Exactly solvable pieces for the spin-1 Heisenberg model on a modulated dice lattice, J = (1, 1/2, 1, 2/3)

Spins 1 sit on an infinite dice lattice with a periodic pattern of couplings. Its 2D cell has twelve sites (A1 to A3, B, C1 to C6, D1, D2), and C1(1,−1) is C1 shifted by (1,−1) cells. Each cell's 24 bonds form four symmetry classes:
class 1, J₁ = 1: A1–C3, A1–C4, A2–C2, A2–C6, A3–C1(1,−1), A3–C5 (making three-site paths)
class 2, J₂ = 1/2: A1–C1, A1–C5, A2–C3(1,0), A2–C4, A3–C2(0,−1), A3–C6 (making three-site paths)
class 3, J₃ = 1: B–C1, B–C2, B–C3(0,1), B–C4, B–C5(0,1), B–C6(−1,1) (making six-arm stars)
class 4, J₄ = 2/3: A1–D1, A1–D2(−1,0), A2–D1, A2–D2, A3–D1, A3–D2(0,−1) (making a connected net)
H = Σ J Sᵢ·Sⱼ counts each bond once, with ħ = 1. Bound the ground-state energy per site, e.

Decimal bounds are rounded outwards (lower ones down, upper ones up). Gaps and percentages come from the printed numbers.

Let cₖ be the mean of ⟨S·S⟩ over class k. The classes have 1/2, 1/2, 1/2 and 1/2 bonds per site, so e = (1/2)c₁ + (1/4)c₂ + (1/2)c₃ + (1/3)c₄. An operator inequality on a small piece, averaged over its symmetry copies, constrains c₁, c₂, c₃ and c₄ in any state. Minimizing e under such constraints gives a lower bound. A piece's sites are numbered as listed, and a sum of spins shares its letter with its quantum number.

Single bonds allow −2 ≤ c₁, c₂, c₃, c₄ ≤ 1, so e ≥ −19/6, with the optimum c = (−2, −2, −2, −2).

Stars.
(a) On the four-arm star {A1, C1, C3, C4, C5}, K = S₂+S₃+S₄+S₅ and T = S₁+K give S₁·K = (1/2)T(T+1) − (1/2)K(K+1) − 1, with minimum −5 at (K, T) = (4, 3) (next −4 at (3, 2), then −3 at (2, 1)). Its bonds 1–3, 1–4 (class 1) and 1–2, 1–5 (class 2) give 2c₁ + 2c₂ ≥ −5, which the last optimum's −8 violates.
(b) The four-arm star {A1, C3, C4, D1, D2(−1,0)} has the levels of (a). Its bonds 1–2, 1–3 (class 1) and 1–4, 1–5 (class 4) give 2c₁ + 2c₄ ≥ −5, which the last optimum's −8 violates.
(c) On the six-arm star {B, C1, C2, C4, C3(0,1), C5(0,1), C6(−1,1)}, K = S₂+…+S₇ and T = S₁+K give S₁·K = (1/2)T(T+1) − (1/2)K(K+1) − 1, with minimum −7 at (K, T) = (6, 5) (next −6 at (5, 4), then −5 at (4, 3)). Its six bonds of class 3 give 6c₃ ≥ −7, which the last optimum's −12 violates.
(d) The six-arm star {A1, C1, C3, C4, C5, D1, D2(−1,0)} has the levels of (c). Its bonds 1–3, 1–4 (class 1), 1–2, 1–5 (class 2) and 1–6, 1–7 (class 4) give 2c₁ + 2c₂ + 2c₄ ≥ −7, which the last optimum's −12 violates.
By (a), (b), (c) and (d), e = (1/12)(2c₁ + 2c₂) + (1/8)(2c₁ + 2c₄) + (1/12)(6c₃) + (1/24)(2c₁ + 2c₂ + 2c₄) ≥ −5/12 − 5/8 − 7/12 − 7/24 = −23/12, now at c = (−3/2, −1, −7/6, −1).

Complete multipartite pieces.
(e) On the square {A1, A2, C4, D1} (opposite corners first), K = S₁+S₂, L = S₃+S₄ and T = K+L give K·L = (1/2)T(T+1) − (1/2)L(L+1) − (1/2)K(K+1), with minimum −6 at (K, L, T) = (2, 2, 0) (next −5 at (2, 2, 1)). Its bonds 1–3 (class 1), 2–3 (class 2) and 1–4, 2–4 (class 4) give c₁ + c₂ + 2c₄ ≥ −6, which the last optimum's −9/2 satisfies.
They gain nothing, as c = (−3/2, −1, −7/6, −1) still satisfies both inequalities kept for these pieces. The other is c₁ + c₂ + 2c₃ ≥ −6, from equal weights on the square {A1, B, C1, C4} (opposite corners first).

Trial states give upper bounds.
Put C1, C2, C3, C4, C5, C6, D1 and D2 down and A1, A2, A3 and B up in every cell. Then 6 of 6, 6 of 6, 6 of 6 and 6 of 6 bonds are antiparallel, so c = (−1, −1, −1, −1) and e ≤ −19/12 < −1.5833.
On each antiparallel bond, with i up and j down, now apply exp(−2iθ SˣᵢSʸⱼ), and write s = sin θ, u = cos θ. These gates commute, and a partner of spin S shortens a site's mean spin by u^(2S). Summing 2S over a site's partners gives m = 12 (A1, A2, A3, B) and 6 (C1, C2, C3, C4, C5, C6, D1, D2). With g = uᵐ⁻¹, a gated bond's ⟨S·S⟩ is multiplied by gᵢgⱼ + s(gᵢ + gⱼ):
  c₁ = −u¹⁶ − su⁵ − su¹¹
  c₂ = −u¹⁶ − su⁵ − su¹¹
  c₃ = −u¹⁶ − su⁵ − su¹¹
  c₄ = −u¹⁶ − su⁵ − su¹¹
At s = 0.12, c ≈ (−1.1170, −1.1170, −1.1170, −1.1170) and e ≤ −1.7685.

Each row keeps the pieces above it, except in the last column. Gaps run from the exact fractions above to the −1.7685 of the gated state, relative to its magnitude.
pieces added | inequalities kept for these pieces (the strongest for each left side) | e ≥ | gap | e ≥ from these and single bonds
single bonds | 8 | −3.1667 | 79% | −3.1667
stars | 20 | −1.9167 | 8.4% | −1.9167
complete multipartite pieces | 2 | −1.9167 | 8.4% | −2.6667
The last column also rests on:
  for complete multipartite pieces, e = (1/4)c₁ + (1/3)c₃ + (1/6)(c₁ + c₂ + 2c₄) + (1/12)(c₁ + c₂ + 2c₃) ≥ −1/2 − 2/3 − 1 − 1/2 = −8/3
Of the inequalities kept in all rows together, 16 aren't printed above, as no bound in the table needs them.

So −1.9167 ≤ e ≤ −1.7685. The gated state leaves slack 0.5320 in (a), 0.5320 in (b), 0.2980 in (c) and 0.2980 in (d). Multiplied by 1/12, 1/8, 1/12 and 1/24, that is 30%, 45%, 17% and 8% of the gap of 0.1482. With e ≤ −1.7685, single bonds and the lettered inequalities force c₁ ≤ −0.611; −1.593 ≤ c₂ ≤ −0.074; −1.167 ≤ c₃ ≤ −0.870; −1.889 ≤ c₄ ≤ −0.180.